The binding threshold of a Mie (5, 3) potential in three dimensions

(a) A particle in three dimensions has H = −∇² + V with V = gP and P = 1/r⁵ − 1/r³ (ħ²/2m = 1). Enclose the coupling g* > 0 above which it has a negative level with angular momentum ℓ = 1.
(b) As in (a), with ℓ = 2.
(c) As in (a), with ℓ = 3.

Bounds are rounded outwards (lower ones down, upper ones up). Gaps and percentages come from the rounded numbers as printed.

(a) Writing ψ = rYf(r), with Y a spherical harmonic, makes f a radial function in 5 dimensions, with ∇²f = f″ + 4f′/r and weight r⁴. For real W(r), integrating ‖f′ + Wf‖² by parts gives H = A†A + U, with A = d/dr + W and U = V + div W − W², where div W = W′ + 4W/r (it is enough to treat f that vanish near r = 0). As A†A ≥ 0, H ≥ inf U, and a number lies under U if the difference can be written with no negative term. If U ≥ 0 at some g, nothing binds there or at any smaller g.

At g = 10, W = 3/r − 7/(2r²) has
  div W = 9/r² − 7/r³ and W² = 9/r² − 21/r³ + 49/(4r⁴)
  r⁵U = 4r² − 49r/4 + 10 = 4(r − 49/32)² + 159/256 ≥ 0
so g* ≥ 10.

Take f = φ = r³ e^(−2r). Averaging over the normalized φ², ⟨rⁿ⁺¹⟩/⟨rⁿ⟩ = (n + 11)/4, so ⟨1/r⁵⟩ = 32/945, ⟨1/r³⟩ = 4/45, ⟨1/r²⟩ = 8/45 and ⟨1/r⟩ = 2/5. Then
  kinetic = ⟨4 − 12/r + 9/r²⟩ = 4 − 24/5 + 8/5 = 4/5
  potential/g = ⟨−1/r³ + 1/r⁵⟩ = −4/45 + 32/945 = −52/945
so it binds once g > (4/5)/(52/945) = 189/13, and g* ≤ 189/13 < 14.6.

So 10.0 ≤ g* ≤ 14.6, a gap of 40% of g* itself. Numerically (uncertified) g* ≈ 11.51. On the same scale the lower bound misses it by 13%, and the upper by 27%.

(b) Writing ψ = r²Yf(r), with Y a spherical harmonic, makes f a radial function in 7 dimensions, with ∇²f = f″ + 6f′/r and weight r⁶. For real W(r), integrating ‖f′ + Wf‖² by parts gives H = A†A + U, with A = d/dr + W and U = V + div W − W², where div W = W′ + 6W/r (it is enough to treat f that vanish near r = 0).

At g = 13, W = 5/(2r) has
  div W = 25/(2r²) and W² = 25/(4r²)
  r⁵U = 25r³/4 − 13r² + 13 = (r − 3/2)²(25r/4 + 23/4) + 51r/16 + 1/16 ≥ 0
so g* ≥ 13.

At g = 23, W = 5/r − 5/r² has
  div W = 25/r² − 20/r³ and W² = 25/r² − 50/r³ + 25/r⁴
  r⁵U = 7r² − 25r + 23 = 7(r − 25/14)² + 19/28 ≥ 0
so g* ≥ 23.

Take f = (1 − 2r)φ with φ = r e^(−2r). Averaging over the normalized φ², ⟨rⁿ⁺¹⟩/⟨rⁿ⟩ = (n + 9)/4, so ⟨1/r⁵⟩ = 16/105, ⟨1/r⁴⟩ = 16/105, ⟨1/r³⟩ = 4/21, ⟨1/r²⟩ = 2/7, ⟨1/r⟩ = 1/2, ⟨r⟩ = 9/4 and ⟨r²⟩ = 45/8. Then
  kinetic = ⟨16r² − 48r + 44 − 12/r + 1/r²⟩ = 90 − 108 + 44 − 6 + 2/7 = 142/7
  potential/g = ⟨−4/r + 4/r² + 3/r³ − 4/r⁴ + 1/r⁵⟩ = −2 + 8/7 + 4/7 − 64/105 + 16/105 = −26/35
so it binds once g > (142/7)/(26/35) = 355/13, and g* ≤ 355/13 < 27.4.

So 23.0 ≤ g* ≤ 27.4, a gap of 18% of g* itself. Numerically (uncertified) g* ≈ 25.08. On the same scale the lower bounds 13.0 and 23.0 miss it by 48% and 8.3%, and the upper by 9.3%.

(c) Writing ψ = r³Yf(r), with Y a spherical harmonic, makes f a radial function in 9 dimensions, with ∇²f = f″ + 8f′/r and weight r⁸. For real W(r), integrating ‖f′ + Wf‖² by parts gives H = A†A + U, with A = d/dr + W and U = V + div W − W², where div W = W′ + 8W/r (it is enough to treat f that vanish near r = 0).

At g = 30, W = 7/(2r) has
  div W = 49/(2r²) and W² = 49/(4r²)
  r⁵U = 49r³/4 − 30r² + 30 = (r − 5/3)²(49r/4 + 54/5) + r²/30 + 71r/36 ≥ 0
so g* ≥ 30.

At g = 40, W = 7/r − 7/r² has
  div W = 49/r² − 42/r³ and W² = 49/r² − 98/r³ + 49/r⁴
  r⁵U = 16r² − 49r + 40 = 16(r − 49/32)² + 159/64 ≥ 0
so g* ≥ 40.

Take f = (1 − 2r)φ with φ = r e^(−3r). Averaging over the normalized φ², ⟨rⁿ⁺¹⟩/⟨rⁿ⟩ = (n + 11)/6, so ⟨1/r⁵⟩ = 9/35, ⟨1/r⁴⟩ = 9/35, ⟨1/r³⟩ = 3/10, ⟨1/r²⟩ = 2/5, ⟨1/r⟩ = 3/5, ⟨r⟩ = 11/6 and ⟨r²⟩ = 11/3. Then
  kinetic = ⟨36r² − 84r + 61 − 14/r + 1/r²⟩ = 132 − 154 + 61 − 42/5 + 2/5 = 31
  potential/g = ⟨−4/r + 4/r² + 3/r³ − 4/r⁴ + 1/r⁵⟩ = −12/5 + 8/5 + 9/10 − 36/35 + 9/35 = −47/70
so it binds once g > 31/(47/70) = 2170/47, and g* ≤ 2170/47 < 46.2.

So 40.0 ≤ g* ≤ 46.2, a gap of 14% of g* itself. Numerically (uncertified) g* ≈ 43.85. On the same scale the lower bounds 30.0 and 40.0 miss it by 32% and 8.8%, and the upper by 5.4%.